Two equal rooms joined by two doors

The hard box 0 < x < 14, 0 < y < 10 has a thin hard wall at x = 7, open for 0 < y < 4 and 5 < y < 8. Bound the lowest levels of the continuum −∇².

Bounds, including those on the lowest level's shift, are rounded outwards (lower ones down, upper ones up). Gaps and the shift come from the printed numbers.

Without the wall, the first levels are 37π²/2450 = 0.1491 and 149π²/4900 = 0.300117. With the doors shut, the first is 149π²/4900 = 0.300117. At energy E, the mode sin qy with q = mπ/10 has κ = √(q² − E), and with unit value at the wall and zero at both ends, its slope drops there by D = 2κ coth 7κ.

Weinstein's method lowers the levels by relaxing ψ = 0 on the wall to the single condition ∫gψ dy = 0. Take g = 11 on (4, 4.25), 5 on (4.25, 4.75), 12 on (4.75, 5), 9 on (8, 8.25) and 1 on (8.25, 10), so that G = ∫g sin qy dy = [11 cos(4q) − 6 cos(17q/4) + 7 cos(19q/4) − 12 cos(5q) + 9 cos(8q) − 8 cos(33q/4) − cos(10q)]/q. At E = 0.237:

m | κ | D | G | G²/D ≤
1 | 0.371892i | −1.2455 | 9.8284 | −77.55
2 | 0.39722 | 0.8006 | −0.506 | 0.32
3 | 0.8070 | 1.614 | −3.696 | 8.47
4 | 1.1585 | 2.317 | −7.201 | 22.38
5 | 1.4935 | 2.987 | 6.840 | 15.67
6 | 1.821 | 3.642 | 5.157 | 7.31
7 | 2.1446 | 4.289 | −4.037 | 3.80
8 | 2.4657 | 4.931 | −3.632 | 2.68
9 | 2.785 | 5.570 | −0.560 | 0.06
10 | 3.1036 | 6.207 | 5.141 | 4.26

The later terms add at most 12.09, for a total of at most −0.51. A negative total means that the constraint removes the one level below E, so λ₁ ≥ 0.237. From above, let ψ solve −∇²ψ = Eψ in each room. Across the doors it is piecewise linear, with 0 at the ends and 5 at 2, 5 at 3.5, 5 at 5.5, 6 at 6.5 and 4 at 7.5. Its transform is F = [5/2 sin(2q) + 10 sin(7q/2) − 10 sin(4q) − 10 sin(5q) + 9 sin(11q/2) + 3 sin(13q/2) + 6 sin(15q/2) − 8 sin(8q)]/q². At E = 0.245:

m | κ | D | F | F²D ≤
1 | 0.382497i | −1.5282 | 19.9758 | −609.8
2 | 0.3870 | 0.7809 | 2.508 | 5.0
3 | 0.8020 | 1.604 | 5.445 | 47.6
4 | 1.155 | 2.310 | 9.065 | 189.9
5 | 1.491 | 2.982 | −6.919 | 142.8
6 | 1.819 | 3.638 | −4.166 | 63.2
7 | 2.1427 | 4.285 | 2.867 | 35.3
8 | 2.464 | 4.928 | 1.356 | 9.1
9 | 2.784 | 5.568 | 0.312 | 0.6
10 | 3.1024 | 6.205 | −2.229 | 30.9

The later terms add at most 75.9, for a total of at most −9.5. This has the sign of ∫|∇ψ|² − Eψ², so λ₁ ≤ 0.245. With several functions of each kind the sums become matrices, whose negative eigenvalues count the levels. The first row below starts afresh, with a constant g on each piece of wall and a single hat function in each door, and later rows subdivide these, most finely near the wall's tips. Levels that the first row already fixes to within 0.05% are left out.

functions g, ψ | λ₁ | λ₃ | λ₅ | λ₁'s gap/shift | time
2, 2 | 0.232 to 0.258 | 0.485 to 0.522 | 0.666 to 0.726 | 43% | 0.1 s
8, 8 | 0.2378 to 0.2424 | 0.5001 to 0.5061 | 0.680 to 0.692 | 7.6% | 0.2 s
15, 18 | 0.2392 to 0.2404 | 0.5016 to 0.5030 | 0.6836 to 0.6863 | 2.0% | 0.3 s
32, 37 | 0.23967 to 0.23978 | 0.5020 to 0.5023 | 0.6846 to 0.6849 | 0.18% | 0.5 s

The shift of λ₁ from the shut room is 0.06033 to 0.06045, and the table divides by the first. This shift is also the splitting from the lowest odd state, since that ignores the doors.